Coupled CH₃ tops in 2,3-pentadiene

In 2,3-pentadiene (SMILES CC=C=CC), top 1 is a CH₃ on C and top 2 a CH₃ on C. Let φᵢ be top i's angle from the potential's minimum, right-handed about the bond that points out to it. With pᵢ = −i∂/∂φᵢ, yᵢ = 1 − cos 3φᵢ and sᵢ = sin 3φᵢ, the model on the torus is, in cm⁻¹,

H = 5.65p₁² + 5.65p₂² − 0.65p₁p₂ + 280y₁ + 280y₂.

The potential was fitted to MP2/def2-TZVP energies of relaxed structures (rms error 4 cm⁻¹), and the kinetic terms come from the moments of inertia; the rounded numbers define H. Each pᵢ is conserved modulo 3. Let E(σ₁,σ₂) be the lowest level with pᵢ ≡ σᵢ, and bound E(0,0), E(1,0), E(1,1) and E(1,−1) well enough to order them. All claims are about this model, not about experiment.

Bounds, including derived ones and the separated tops' levels, are rounded outwards (lower ones down, upper ones up), unless marked ≈. The percentage comes from the printed numbers.

First separate the tops, using −0.65p₁p₂ ≥ −0.325(p₁² + p₂²). Then H ≥ h₁ + h₂, with h₁ = 5.325p₁² + 280y₁ and h₂ the same for top 2. Plane waves with a bounded tail give their two lowest levels from below: h₁ has 78.791 and 229.567 for σ = 0, and 78.792 and 229.498 for σ = ±1. The sum of the two tops' lowest levels bounds a sector's lowest level. The smaller sum with one top excited, β, bounds its next level.

sector | separable bound | β
(0,0) | 157.582 | 308.358
(1,0) | 157.583 | 308.289
(1,1) | 157.584 | 308.29
(1,−1) | 157.584 | 308.29

Against the upper bound E(0,0) ≤ 162.052549 found below, this is 4.47 too low (2.8% of E(0,0), in 300 ms), whereas the product state closest to the last Ritz vector below gives E(0,0) ≤ 162.117, 0.064 higher. Switching on one coupling at a time (uncertified), −0.65p₁p₂ moves the level by −0.064 and leaves a slack of 4.5.

In waves with pᵢ = σᵢ + 3kᵢ, the diagonal is the kinetic energy plus 560, and the elements for a step in (p₁, p₂) are −140 for ±(3, 0) and −140 for ±(0, 3). Keep |kᵢ| ≤ M. The Ritz vector's mean and variance, evaluated exactly, go into Temple's inequality with β. In the table it first beats the separable bound at M = 3, where it is 162.1752 − 118.41/(308.358 − 162.1752) ≈ 161.365 for E(0,0). Differences between sectors are taken before the levels' bounds are rounded.

M | E(0,0) | E(1,0) − E(0,0) | E(1,1) − E(1,−1) | time
1 | [34, 212] | [−183, 181] | [−196, 196] | 6 ms
2 | [150, 166] | [−17, 17] | [−20, 20] | 10 ms
3 | [161.36, 162.18] | [−1.1, 0.9] | [−1.4, 1.4] | 30 ms
4 | [162.037, 162.055] | [−0.023, 0.021] | [−0.036, 0.036] | 50 ms
5 | [162.05240, 162.05256] | [0.00204, 0.00248] | [−0.00042, 0.00042] | 70 ms
6 | [162.052547, 162.052549] | [0.0023119, 0.0023143] | [−2.6×10⁻⁶, 2.4×10⁻⁶] | 100 ms
7 | [162.052548, 162.052549] | [0.0023134, 0.0023135] | [−9.2×10⁻⁸, −7.6×10⁻⁸] | 100 ms
8 | [162.052548, 162.052549] | [0.0023134, 0.0023135] | [−8.3971×10⁻⁸, −8.3940×10⁻⁸] | 200 ms

The sign of E(1,0) − E(0,0) is fixed at M = 5 and the sign of E(1,1) − E(1,−1) is fixed at M = 7. The last row's bounds also put E(1,1) − E(1,0) in [0.0023133, 0.0023134], so the order in 2,3-pentadiene is E(0,0) < E(1,0) < E(1,1) < E(1,−1). The splitting E(1,0) − E(0,0) is 69.353 to 69.357 MHz. For independent tops the splittings would add; here the mean of E(1,±1) departs from that by an amount in [−3.06×10⁻⁸, −3.04×10⁻⁸].

Gaps and ratios use the printed bounds unless stated. Intermediate decimals and uncertified values are each rounded from full precision. The conclusions use the row M = 8.